The magnetization curve of the spin-(½, 1, ½) Heisenberg three-leg triangular strip

Each cell n ∈ ℤ has spins aₙ, bₙ and cₙ of lengths ½, 1 and ½ (ħ = 1), and

H = H₀ − h Sᶻ_total, with H₀ = Σₙ [aₙ·aₙ₊₁ + bₙ·bₙ₊₁ + cₙ·cₙ₊₁ + 0.75 (aₙ·bₙ + bₙ·cₙ + bₙ·aₙ₊₁ + cₙ·bₙ₊₁)].

Bound M, the ground state's Sᶻ per cell, for h ≥ 0.

Bounds on energies, M and h are rounded outwards (lower ones down, upper ones up). Widths come from the printed bounds.

Let e(h) be the ground-state energy per cell. At h = 4, the translates of

K = a₁·a₂ + b₁·b₂ + c₁·c₂ + 0.75 a₂·b₂ + 0.75 b₁·c₁ + 0.75 b₁·a₂ + 0.75 c₁·b₂ − 2 aᶻ₁ − 2 aᶻ₂ − 2 bᶻ₁ − 2 bᶻ₂ − 2.75 cᶻ₁ − 1.25 cᶻ₂

add up to H. The lowest sectors of K begin at −5.027 for total Sᶻ = 1 (30 states), −5.567 for 2 (17), −5.75 for 3 (6) and −5 for 4 (1). So e(4) ≥ −5.75.

Below, L ≤ e comes in the same way from clusters of up to eight spins, with the best added operator that cancels between translates. These are separate certificates, which are not printed, and L(4) = −5.536 improves on the bound from K. A matrix-product state with ⟨H₀⟩ ≤ ε and magnetization m (both rounded safely) gives e ≤ U = ε − hm, rounded up. Reversing all spins shows that M ≥ 0 for h > 0. A ground state at h is a trial state at h′, so (h′ − h)M ≤ U(h) − L(h′), and the best h′ on each side gives the last column. A cluster certificate proves M = 2 for h > 5.501.

h | ε | m | U | L | proved M
0 | −2.3717 | 0 | −2.3717 | −2.799 | within ±0.47
0.5 | −2.3375 | 0.1451 | −2.41 | −2.823 | 0 to 0.60
1 | −2.2116 | 0.3078 | −2.5194 | −2.906 | 0 to 0.76
1.5 | −1.9506 | 0.516 | −2.7246 | −3.066 | 0 to 0.94
2 | −1.4591 | 0.7925 | −3.0441 | −3.299 | 0.14 to 1.17
2.5 | −0.9653 | 1.0271 | −3.533 | −3.657 | 0.46 to 1.33
3 | −0.4463 | 1.2201 | −4.1066 | −4.212 | 0.89 to 1.43
3.5 | −0.0155 | 1.3526 | −4.7496 | −4.857 | 1.09 to 1.58
4 | 0.5051 | 1.4914 | −5.4605 | −5.536 | 1.24 to 1.70
4.5 | 1.0725 | 1.625 | −6.24 | −6.334 | 1.40 to 1.77
5 | 1.6613 | 1.7489 | −7.0832 | −7.167 | 1.54 to 1.84
5.5 | 3.00001 | 2 | −7.99999 | −8.00001 | 1.66 to 2
6 | 3 | 2 | −9 | −9 | 2

The trial magnetization rises at every step of this grid until it saturates.

At h = 3, the rows 2.5 and 4 give (−3.657 + 4.1066)/0.5 ≤ M ≤ (−4.1066 + 5.536)/1. That interval depends on the cluster (a run of sites in the order a₁, b₁, c₁, a₂, …) as follows.

best of up to three clusters of each length, by the sum of both L | L(2.5) | L(4) | M(3) | width, as a part of saturation | time
a₁…c₂ | −4.00001 | −5.75 | 0.21 to 1.65 | 72% | 0.2 s
b₁…b₃ | −3.672 | −5.537 | 0.86 to 1.44 | 29% | 0.7 s
first table (up to 8 spins) | −3.657 | −5.536 | 0.89 to 1.43 | 27% | 4 s

The rounded table can't prove an exactly flat plateau, but it limits how wide one can be. A state of magnetization M has ⟨H₀⟩ ≥ L + hM for every row of the first table. To be a ground state it must lie at or below every trial energy, which is possible only between the fields listed here for chosen values of M.

M | ⟨H₀⟩ ≥ | lowest h | highest h
0 | −2.799 | 0 | (−1.9506 + 2.799)/0.516 ≤ 1.65
1 | −1.157 | (−1.157 + 1.9506)/(1 − 0.516) ≥ 1.63 | (−0.4463 + 1.157)/(1.2201 − 1) ≤ 3.23